Error bounds on the electric field gradient at O in fulminate

Fulminate, CNO⁻, is linear, in the order C–N–O along z. It has C–N = 1.19 Å and N–O = 1.25 Å. Ĥ is the Coulomb Hamiltonian of 16 electrons (6 more are frozen) in 11 orbitals: 4σ² 5σ² 6σ² 1π⁴ 7σ² 2π⁴ of Hartree–Fock (RHF) in aug-cc-pVDZ, and the lowest 3 of the 4 virtual combinations closest to the STO-3G space. Its rounded integrals define a finite-basis problem, not the continuum one. Energies are in mEh, with totals counted from E(RHF) = −167.115 Eh. The Fock levels are 4σ −1214 (54% on O), 5σ −933 (50% on N), 6σ −489 (71% on O), 1π −391 (48% on N), 7σ −250 (94% on C), 2π −146 (51% on O), 3π 547 (57% on C) and 8σ 782. Percentages are uncertified weights of orbitals on atoms and, below, of vectors in excitations i → a of the RHF determinant (only the largest are listed).

ψ is the lowest of 2377 ¹A₁ states (in C₂v), and A is the electric field gradient at O, Σq(3z² − r²)/r⁵ over all other charges q, about that nucleus (in a.u.). Operators are projected on these states. Enclose ⟨A⟩ in ψ from the means E, a and standard deviations σ, Δ of Ĥ, A in trial states φ: the normalized Møller–Plesset wavefunctions through a given order. A sharp floor under the second level may be used. Bounds are rounded outwards. Widths are taken from the printed bounds; other table entries, intermediate steps and diagnostics use unrounded values.

As an exception, ratios quoted in the text come from the printed numbers. Bounds on sin θ are rounded up, and the worst-case cos θ down.

The one-electron matrix of A has the rounded eigenvalues −4.45, −0.25, −0.09 (×2), −0.05, −0.02 (×2), −0.01, 0.07, 1.75 (×2), and the nuclei and frozen electrons add 0.84. Filling the unrounded ones from either end with 8 pairs gives A₋ = −9.2 ≤ A ≤ A₊ = 7.7. Shell by shell, RHF gives 0.840 (nuclei and frozen electrons) − 2×0.300 (4σ) − 2×0.044 (5σ) − 2×1.519 (6σ) + 4×0.626 (1π) − 2×0.114 (7σ) + 4×0.848 (2π) ≈ 2.78. The determinant's Δ² = 2×2.00² (6σ → 8σ) + 4×0.421² (2π → 3π) + 4×0.417² (1π → 3π) + 2×0.542² (4σ → 8σ) + 2×0.510² (7σ → 8σ) ≈ 3.24², and its σ² = 459² is 24% 2π² → 3π², 14% 1π² → 3π² and 8.6% 1π 2π → 3π². The second ¹A₁ level (92% 2π → 3π), rounded down, is β = 209. A verified Cholesky factorization of Ĥ − β plus a rank-one term proves that only ψ lies below it (this step needs the whole matrix, and is not timed below).

Write ψ = φ cos θ + χ sin θ, with χ ⊥ φ. Any admixture of levels above β adds to the spread of φ's energy, so (Temple, Eckart) tan θ ≤ σ/(β − E), which for order 1 is 188.9/(209 + 111.5): at worst, sin θ = 0.508 and cos θ = 0.8613. If B ⪰ 0 has mean b in φ, Cauchy–Schwarz gives ⟨B⟩ ≥ ⟨ψ|B|φ⟩²/b ≥ (b cos θ − Δ sin θ)²/b for a positive bracket (Weinhold). Here a = 2.74 and Δ = 3.243. For B = A + 9.2 the bracket is 11.94×0.8613 − 3.243×0.508 = 8.64, so ⟨A⟩ ≥ −9.2 + 8.64²/11.94 ≈ −3.0. For B = 7.7 − A the bracket is 4.96×0.8613 − 3.243×0.508 = 2.62, so ⟨A⟩ ≤ 7.7 − 2.62²/4.96 ≈ 6.4.

The same steps for each trial state, with the milliseconds taken to find it, give:
φ | dimension | ms | E | σ | a | Δ | sin θ ≤ | lower | upper
RHF | 1 | <0.1 | 0.0 | 459 | 2.78 | 3.24 | 0.910 | −8.9 | A₊
order 1 | 97 | 6 | −111.5 | 189 | 2.74 | 3.24 | 0.508 | −3.0 | 6.4
order 2 | 1281 | 13 | −123.2 | 117 | 2.60 | 3.27 | 0.332 | −0.7 | 5.0
order 3 | 2377 | 19 | −125.0 | 114 | 2.56 | 3.28 | 0.324 | −0.6 | 4.9
order 4 | 2377 | 26 | −124.8 | 130 | 2.51 | 3.29 | 0.364 | −1.2 | 5.2
order 6 | 2377 | 39 | −122.8 | 180 | 2.48 | 3.30 | 0.478 | −2.8 | 6.0
order 8 | 2377 | 53 | −118.5 | 251 | 2.47 | 3.30 | 0.608 | −4.7 | 6.9

Order 4 has a higher energy than order 3 and a weaker bound on θ. Every interval contains the RHF value, 2.78, so the direction of the correlation shift is not decided. The sign of ⟨A⟩ is left open. The width at order 3 is 19 times 0.295, the distance from RHF's 2.781 to the uncertified true 2.486.

Diagonalization (uncertified) gives E₀ = −127.57 and ⟨A⟩ = 2.486, and locates the slack. For some of the trial states, the table compares the bound on sin θ that an exact E₀ would allow with the true value, and then shows what the error χ is made of and how much it changes ⟨A⟩:
φ | E − E₀ | Eckart's √((E − E₀)/(β − E₀)) | true sin θ | χ | unsigned cosine of χ and (A − a)φ | linear term, sin 2θ ⟨χ, Aφ⟩ | ⟨A⟩ − a
order 1 | 16 | 0.22 | 0.11 | 37% singles | 0.31 | −0.23 | −0.25
order 2 | 4.3 | 0.12 | 0.052 | 53% doubles | 0.32 | −0.11 | −0.12
order 3 | 2.6 | 0.088 | 0.033 | 32% singles | 0.33 | −0.071 | −0.073
order 4 | 2.8 | 0.091 | 0.025 | 38% doubles | 0.12 | −0.019 | −0.021
order 6 | 4.8 | 0.12 | 0.029 | 34% triples | 0.043 | 0.0082 | 0.0058

At order 2, the bound on sin θ is 6.4 times the truth: it allows for an error only 337 above E₀, while the root-mean-square excitation is 2230.

With order 3's sin θ ≤ 0.324, other observables are bounded too:
observable | range | RHF | a | Δ | lower | upper
dipole moment μ_z, Σqz over all charges q, about the centre of nuclear charge (in D) | [−29.2, 48.5] | 1 | 1.5 | 6.36 | −5.5 | 10.2
spatial extent, Σr² over the 16 active electrons, about the centre of nuclear charge (in a₀²) | [71.5, 125.6] | 104.2 | 104.3 | 5.84 | 97.3 | 109.9

Varying C–N, with new orbitals, order 3 gives:
C–N | β − E | σ | sin θ ≤ | range | a | Δ | lower | upper
1.00 Å | 452 | 55.1 | 0.121 | [−10.2, 7.6] | 2.7 | 3.43 | 1.6 | 3.6
1.19 Å | 334 | 114 | 0.324 | [−9.2, 7.7] | 2.6 | 3.28 | −0.6 | 4.9
1.40 Å | 239 | 241 | 0.710 | [−7.2, 7.7] | 2.4 | 2.83 | −4.9 | 7.2
1.60 Å | 164 | 394 | 0.924 | [−5.8, 7.8] | 2.1 | 2.37 | A₋ | A₊
1.90 Å | 113 | 354 | 0.953 | [−5.1, 7.9] | 1.6 | 1.92 | A₋ | A₊